Bounds on the magnetization of the periodic Anderson model on the dimerized chain at n = 11/6

Spin-½ electrons move on an infinite one-dimensional lattice with sites A and B in each cell. Each site i also has a second orbital, labelled i′. Each cell's bonds, with the far end's cell offset in brackets, are of two types:
  α (strong): A–B, with t = 1
  β (weak): B–A(1), with t = 0.3
Each site has two bonds.

  H = −Σ_bonds t T_ij + Σ_sites [U₂ d_i′ + ε′ n_i′ − v T_ii′],

with T_ij = Σ_σ (c†_iσ c_jσ + h.c.), n_i = n_i↑ + n_i↓ and d_i = n_i↑ n_i↓. Here U₂ = 4, ε′ = −1 and v = 1.5. There are n = 11/6 electrons per site, or 11/3 per cell. Let m be twice the total Sᶻ per site, and e(m) the lowest energy per site at that m. How large can m be in a ground state, with and without a field term −b m?

Bounds are rounded outwards (lower ones down, upper ones up), the lines' intercepts down and trial values Φ up. Percentages come from the printed numbers, and the percentage of saturation is rounded up.

Lower bounds come from Anderson's argument. In a symmetry-averaged state equivalent terms have equal means, so one cell of H − μ Σ (n_i + n_i′) − 2bSᶻ has the same mean as any cluster operator h with the same total coefficient for each type of term. That mean is at least the lowest level of h over all particle numbers, or the sum of these if several clusters share h. All sites are equivalent. The coefficients are optimized on the sites A0 B0 (I) and B0 A1 (II), and then on A0 B0 A1, there with T_ij and S_i·S_j allowed on further pairs (S_i the spin at i), in 1 s a point. Sites are named by position, so B1 is site B of cell 1. Upper bounds are from matrix-product states of bond dimension up to 56. The gap between the two is given relative to the energy 0.284 that the lowest trial state gains over uncorrelated sites, filled at random so as to minimize just the on-site terms. These have energy −3.051.

At m = 1/6, with sites numbered from 1 as listed, the coefficients on two sites, at μ = −0.38 and b = 0.2, round to
  h on I = −2.31(T_11′ + T_22′)/2 − T_12 + 6.15(d_1′ + d_2′)/2 − 0.87(n_1′ + n_2′)/2 + 0.66(n_1 + n_2)/2 − 0.45(Sᶻ_1 + Sᶻ_2)/2 − 0.45(Sᶻ_1′ + Sᶻ_2′)/2.
  h on II = −0.69(T_11′ + T_22′)/2 − 0.3 T_12 + 1.85(d_1′ + d_2′)/2 − 0.37(n_1′ + n_2′)/2 + 0.1(n_1 + n_2)/2 − 0.35(Sᶻ_1 + Sᶻ_2)/2 − 0.35(Sᶻ_1′ + Sᶻ_2′)/2.
With 0, 1, 2, … electrons the lowest levels are about 0.00, −1.83, −3.29, −4.114, −4.115, −2.88, −0.81, 2.30, 5.73 on I; 0.00, −0.65, −1.09, −1.439, −1.435, −1.17, −0.65, 0.28, 1.31 on II. The proved minima give e ≥ [−4.1152 − 1.4386 − 0.38 × 11/3 + 0.2 × 1/3]/2 ≥ −3.441. A separate certificate, not shown, has less rounded coefficients, and its own minima over all particle numbers give −3.439.

At m = 3/2, the coefficients on two sites, at μ = 0.096 and b = 1.944, round to
  h on I = −2.254(T_11′ + T_22′)/2 − T_12 + 6.015(d_1′ + d_2′)/2 − 1.649(n_1′ + n_2′)/2 − 0.144(n_1 + n_2)/2 − 5.936(Sᶻ_1 + Sᶻ_2)/2 − 5.839(Sᶻ_1′ + Sᶻ_2′)/2.
  h on II = −0.746(T_11′ + T_22′)/2 − 0.3 T_12 + 1.985(d_1′ + d_2′)/2 − 0.543(n_1′ + n_2′)/2 − 0.048(n_1 + n_2)/2 − 1.84(Sᶻ_1 + Sᶻ_2)/2 − 1.937(Sᶻ_1′ + Sᶻ_2′)/2.
The levels are about 0.00, −3.56, −6.40, −7.681, −7.681, −7.62, −5.88, −1.88, 2.43 on I; 0.00, −1.14, −2.08, −2.480, −2.480, −2.461, −1.93, −0.61, 0.80 on II. The proved minima give e ≥ [−7.6809 − 2.4800 + 0.096 × 11/3 + 1.944 × 3]/2 ≥ −1.989.

The table's other lower bounds, including all those on 3 sites, come from separate certificates that are not shown. Unless stated otherwise, what follows uses the better lower bound in each row. Full polarization is m = 11/6. Each certificate holds at every m, as a line of slope b below e(m).
m | lower bound, 2 sites | lower bound, 3 sites | upper bound | gap | the better bound's line
0 | −3.439 | −3.351 | −3.335 | 5.6% | −3.351
1/6 | −3.439 | −3.351 | −3.335 | 5.6% | −3.356 + 0.028m
1/2 | −3.243 | −3.153 | −3.104 | 17% | −3.498 + 0.689m
5/6 | −3.046 | −2.908 | −2.866 | 15% | −3.641 + 0.879m
7/6 | −2.637 | −2.540 | −2.489 | 18% | −4.164 + 1.392m
3/2 | −1.989 | −1.985 | −1.939 | 16% | −4.738 + 1.835m
11/6 | −1.341 | −1.341 | −1.334 | 2.5% | –
At full polarization any large enough b will do, so no line is listed.

Without a field, no line may lie above a trial energy at the ground state's m. Here the state with m = 0 reaches −3.335, so m ≤ (−3.335 + 3.498)/0.689 ≤ 0.24. That is 14% of saturation at most. By convexity and spin reversal e(0) is the minimum, so full polarization costs at least −1.341 + 3.335 = 1.994 and at most −1.334 + 3.351 = 2.017 per site. To beat the state with m = 3/2, saturation needs b ≥ (−1.341 + 1.939)/(1/3) ≥ 1.794.

In a field, m minimizes e − bm. A line a + sm and a trial value Φ of e − bm then require a + (s − b)m ≤ Φ.
  At b = 0.4 the state with m = 1/6 reaches −3.401, so m ≥ (−3.401 + 3.351)/(0 − 0.4) ≥ 0.12 and m ≤ (−3.401 + 3.498)/(0.689 − 0.4) ≤ 0.34.
  At b = 0.7 the state with m = 1/2 reaches −3.454, so m ≥ (−3.454 + 3.351)/(0 − 0.7) ≥ 0.14 and m ≤ (−3.454 + 4.164)/(1.392 − 0.7) ≤ 1.03.
  At b = 1.1 the state with m = 5/6 reaches −3.782, so m ≥ (−3.782 + 3.498)/(0.689 − 1.1) ≥ 0.69 and m ≤ (−3.782 + 4.738)/(1.835 − 1.1) ≤ 1.31.
  At b = 1.5 the state with m = 7/6 reaches −4.239, so m ≥ (−4.239 + 3.641)/(0.879 − 1.5) ≥ 0.96 and m ≤ (−4.239 + 4.738)/(1.835 − 1.5) ≤ 1.49.

Convexity also brackets the field that holds a given m between chords (lower limits under 0.01 are left out):
  m = 1/6: b ≤ (−2.866 + 3.351)/(2/3) ≤ 0.73
  m = 1/2: b ≥ (−3.153 + 3.335)/(1/3) ≥ 0.54 and b ≤ (−2.866 + 3.153)/(1/3) ≤ 0.87
  m = 5/6: b ≥ (−2.908 + 3.335)/(2/3) ≥ 0.64 and b ≤ (−2.489 + 2.908)/(1/3) ≤ 1.26
  m = 7/6: b ≥ (−2.540 + 2.866)/(1/3) ≥ 0.97 and b ≤ (−1.939 + 2.540)/(1/3) ≤ 1.81
  m = 3/2: b ≥ (−1.985 + 2.489)/(1/3) ≥ 1.51 and b ≤ (−1.334 + 1.985)/(1/3) ≤ 1.96